Grand potential of free fermions on a two-dimensional net with coordination 2, 3 and 4 at T = 1/4

The infinite net has sites A to E in each cell (r₁,r₂). The bonds are A–B, A–C, A–D(0,−1), A–E(1,−1), B–C(−1,0), B–D, C–D, D–E and their translates, where a bare letter means cell 0. Spinless fermions hop with the one-particle matrix h, whose elements are −1 on every bond, with site energies −1 on A, D, E and 1 on B, C measured from the chemical potential. With Boltzmann's constant 1, bound W = −1/10 − T ln 2 − Ω, where Ω is the grand potential per site.

Bounds are rounded outwards (lower ones down, upper ones up), and the gaps between them come from the printed numbers.

Over h's eigenvalues ε, Ω = ⟨ε⟩/2 − T⟨ln 2cosh(ε/2T)⟩. So W is the mean of g(x) = (1/4) ln cosh(2√x) over the spectrum of x = h². As a sum of T ln(1 + x/ν²) over Matsubara frequencies ν, g has derivatives of alternating sign. The absolute entries of h map the site weights (5, 4, 4, 5, 3) to (21, 18, 18, 21, 13), at most 9/2 times as much, so x ≤ 81/4.

Summing the squares in a row of hᵏ gives the diagonal of h²ᵏ.
At A and D, h²: 5×1² = 5; h⁴: 5² + 3×2² + 6×1² = 43; h⁶: 10² + 9² + 3×8² + 2×3² + 7×2² + 8×1² = 427.
At B and C, h²: 4×1² = 4; h⁴: 4² + 2×2² + 6×1² = 30; h⁶: 3×8² + 6² + 5×2² + 14×1² = 262.
At E, h²: 3×1² = 3; h⁴: 3² + 2×2² + 6×1² = 23; h⁶: 2×8² + 7² + 2×3² + 4×2² + 10×1² = 221; h⁸: 23² + 2×20² + 2×15² + 2×11² + 2×10² + 4×4² + 2×3² + 10×2² + 4×1² = 2347.

For k = 0, 1, …, the moments mₖ = ⟨xᵏ⟩ begin 1, 21/5, 169/5, 1599/5, 16457/5, 179071/5, 2030959/5, 23800217/5. The means of (81/4 − x)xᵏ begin 321/20, 205/4, 7293/20, 63691/20, 616733/20, 1276183/4.

A Gauss, Radau or Lobatto rule replaces the spectrum by a few weighted nodes with the same moments up to order K, fixing none, one or both ends of x's range as nodes. The others are the roots of a polynomial that is orthogonal under the weight which vanishes at those ends. The rule integrates a Hermite interpolant of g, whose remainder has one sign, so rules with a node at 0 give lower bounds and the others upper bounds.
K = 1: Lobatto gives (107/135) g(0) + (28/135) g(81/4), so W ≥ 0.430.
   Gauss gives g(21/5), so W ≤ 0.852.
K = 2: Radau gives (404/845) g(0) + (441/845) g(169/21), so W ≥ 0.649.
   Radau gives 0.9410 g(1025/321) + 0.05903 g(81/4) ≈ 0.678 + 0.123, so W ≤ 0.801.
K = 3: Lobatto gives 0.4369 g(0) + 0.548385 g(7.11512) + 0.014725 g(81/4) ≈ 0 + 0.63636 + 0.03058, so W ≥ 0.666.
   Gauss, from the roots of 202x² − 2223x + 2509, gives 0.6541 g(1.277) + 0.3459 g(9.728) ≈ 0.2580 + 0.4795, so W ≤ 0.738.
K = 4: Radau, from the roots of 2509x² − 37683x + 112216, gives 0.3453 g(0) + 0.4322 g(4.094) + 0.2225 g(10.93) ≈ 0 + 0.362 + 0.329, so W ≥ 0.691.
   Radau, from the roots of 645214x² − 6484743x + 6047713, gives 0.60982 g(1.0403) + 0.38573 g(9.0102) + 0.004451 g(81/4) ≈ 0.2079 + 0.5121 + 0.0092, so W ≤ 0.730.
K = 5: Lobatto, from the roots of x² − 13.8608x + 36.4841, gives 0.3246 g(0) + 0.41035 g(3.5324) + 0.26365 g(10.328) + 0.001351 g(81/4) ≈ 0 + 0.3146 + 0.3780 + 0.0028, so W ≥ 0.695.
   Gauss, from the roots of 96879x³ − 1800161x² + 8131008x − 4286696, gives 0.5013 g(0.6058) + 0.3546 g(6.205) + 0.1441 g(11.77) ≈ 0.1137 + 0.3802 + 0.2222, so W ≤ 0.717.

Gaps are relative to the last row's midpoint, W ≈ 0.706, and some odd K are skipped.
K | W ≥ | W ≤ | gap/W
6 | 0.701 | 0.714 | 1.8%
7 | 0.7023 | 0.7092 | 0.98%
8 | 0.7044 | 0.7085 | 0.58%
10 | 0.7054 | 0.7070 | 0.23%
12 | 0.70579 | 0.70635 | 0.079%
14 | 0.70592 | 0.70614 | 0.031%
16 | 0.705976 | 0.706058 | 0.012%
18 | 0.705996 | 0.706028 | 0.0045%
20 | 0.706004 | 0.706017 | 0.0018%
These rules and 20 exact moments took 0.3 s. The high-temperature series begins 21/10 − 169/15 + 8528/75 − 319736/225 ≈ −1317, with growing terms. Over a range of T, K = 8 gives:
T | W ≥ | W ≤
1 | 0.412971 | 0.412973
1/2 | 0.58503 | 0.58525
1/4 | 0.7044 | 0.7085
1/8 | 0.769 | 0.786
1/16 | 0.802 | 0.828

Now reverse the hopping's sign on the B–C(−1,0) bonds.
At A and D, h²: 5×1² = 5; h⁴: 5² + 3×2² + 6×1² = 43; h⁶: 10² + 9² + 3×8² + 2×3² + 4×2² + 8×1² = 415.
At B and C, h²: 4×1² = 4; h⁴: 4² + 2×2² + 6×1² = 30; h⁶: 3×8² + 6² + 3×2² + 14×1² = 254.
At E, h²: 3×1² = 3; h⁴: 3² + 2×2² + 6×1² = 23; h⁶: 2×8² + 7² + 2×3² + 2×2² + 10×1² = 213.
The moments become 1, 21/5, 169/5, 1551/5, 15113/5, 152751/5, …, first differing at m₃. With the same K for both models, it takes K = 8 to prove that this raises Ω, by W ≤ 0.7022 against the old bound, W ≥ 0.7044.